The magnetization curve of the spin-1 Heisenberg two-leg ladder with single-ion anisotropy

Each cell n ∈ ℤ has spins aₙ and bₙ of length 1 (ħ = 1), and

H = H₀ − h Sᶻ_total, with H₀ = Σₙ [aₙ·aₙ₊₁ + bₙ·bₙ₊₁ + aₙ·bₙ + 0.25 [(aᶻₙ)² + (bᶻₙ)²]].

Bound M, the ground state's Sᶻ per cell, for h ≥ 0.

Bounds on energies, M and h are rounded outwards (lower ones down, upper ones up). Widths come from the printed bounds.

Let e(h) be the ground-state energy per cell. At h = 4, the translates of

K = a₁·a₂ + b₁·b₂ + 0.5 a₁·b₁ + 0.5 a₂·b₂ + 0.125 (aᶻ₁)² + 0.125 (aᶻ₂)² + 0.125 (bᶻ₁)² + 0.125 (bᶻ₂)² − 2 aᶻ₁ − 2 aᶻ₂ − 2 bᶻ₁ − 2 bᶻ₂

add up to H. The lowest sectors of K begin at −5.577 for total Sᶻ = 1 (16 states), −6.018 for 2 (10), −5.625 for 3 (4) and −4.5 for 4 (1). So e(4) ≥ −6.018.

Below, L ≤ e comes in the same way from clusters of up to seven spins, with optimized weights. These are separate certificates, which are not printed, and L(4) = −5.711 improves on the bound from K. A matrix-product state with ⟨H₀⟩ ≤ ε and magnetization m (both rounded safely) gives e ≤ U = ε − hm, rounded up. Reversing all spins shows that M ≥ 0 for h > 0. A ground state at h is a trial state at h′, so (h′ − h)M ≤ U(h) − L(h′), and the best h′ on each side gives the last column. A cluster certificate proves M = 2 for h > 6.251.

h | ε | m | U | L | proved M
0 | −3.4503 | 0 | −3.4503 | −3.611 | within ±0.28
0.5 | −3.4213 | 0.1121 | −3.4773 | −3.64 | 0 to 0.40
1 | −3.3246 | 0.2404 | −3.565 | −3.729 | 0 to 0.53
1.5 | −3.1514 | 0.3787 | −3.7194 | −3.874 | 0.07 to 0.67
2 | −2.898 | 0.5233 | −3.9446 | −4.093 | 0.21 to 0.81
2.5 | −2.5626 | 0.6723 | −4.2433 | −4.38 | 0.36 to 0.94
3 | −2.1436 | 0.8247 | −4.6177 | −4.749 | 0.52 to 1.10
3.5 | −1.6397 | 0.9797 | −5.0686 | −5.183 | 0.68 to 1.23
4 | −1.0492 | 1.1371 | −5.5976 | −5.711 | 0.84 to 1.39
4.5 | −0.3679 | 1.2974 | −6.2062 | −6.294 | 1.02 to 1.52
5 | 0.4111 | 1.4613 | −6.8954 | −6.983 | 1.20 to 1.65
5.5 | 1.3019 | 1.631 | −7.6686 | −7.72 | 1.37 to 1.81
6 | 2.3746 | 1.8173 | −8.5292 | −8.572 | 1.61 to 1.95
6.5 | 3.5 | 2 | −9.5 | −9.5 | 2

The trial magnetization rises at every step of this grid until it saturates.

At h = 3, the rows 2 and 4 give (−4.093 + 4.6177)/1 ≤ M ≤ (−4.6177 + 5.711)/1. That interval depends on the cluster (a run of sites in the order a₁, b₁, a₂, …) as follows.

best of up to three clusters of each length, by the sum of both L | L(2) | L(4) | M(3) | width, as a part of saturation | time
a₁…b₂ | −4.577 | −6.018 | 0.04 to 1.41 | 69% | 0.08 s
a₁…a₃ | −4.322 | −5.852 | 0.29 to 1.24 | 48% | 0.2 s
a₁…b₃ | −4.122 | −5.729 | 0.49 to 1.12 | 32% | 0.4 s
first table (up to 7 spins) | −4.093 | −5.711 | 0.52 to 1.10 | 29% | 3 s

The rounded table can't prove an exactly flat plateau, but it limits how wide one can be. A state of magnetization M has ⟨H₀⟩ ≥ L + hM for every row of the first table. To be a ground state it must lie at or below every trial energy, which is possible only between the fields listed here for chosen values of M.

M | ⟨H₀⟩ ≥ | lowest h | highest h
0 | −3.611 | 0 | (−3.3246 + 3.611)/0.2404 ≤ 1.20
1 | −1.683 | (−1.683 + 2.5626)/(1 − 0.6723) ≥ 2.68 | (−0.3679 + 1.683)/(1.2974 − 1) ≤ 4.43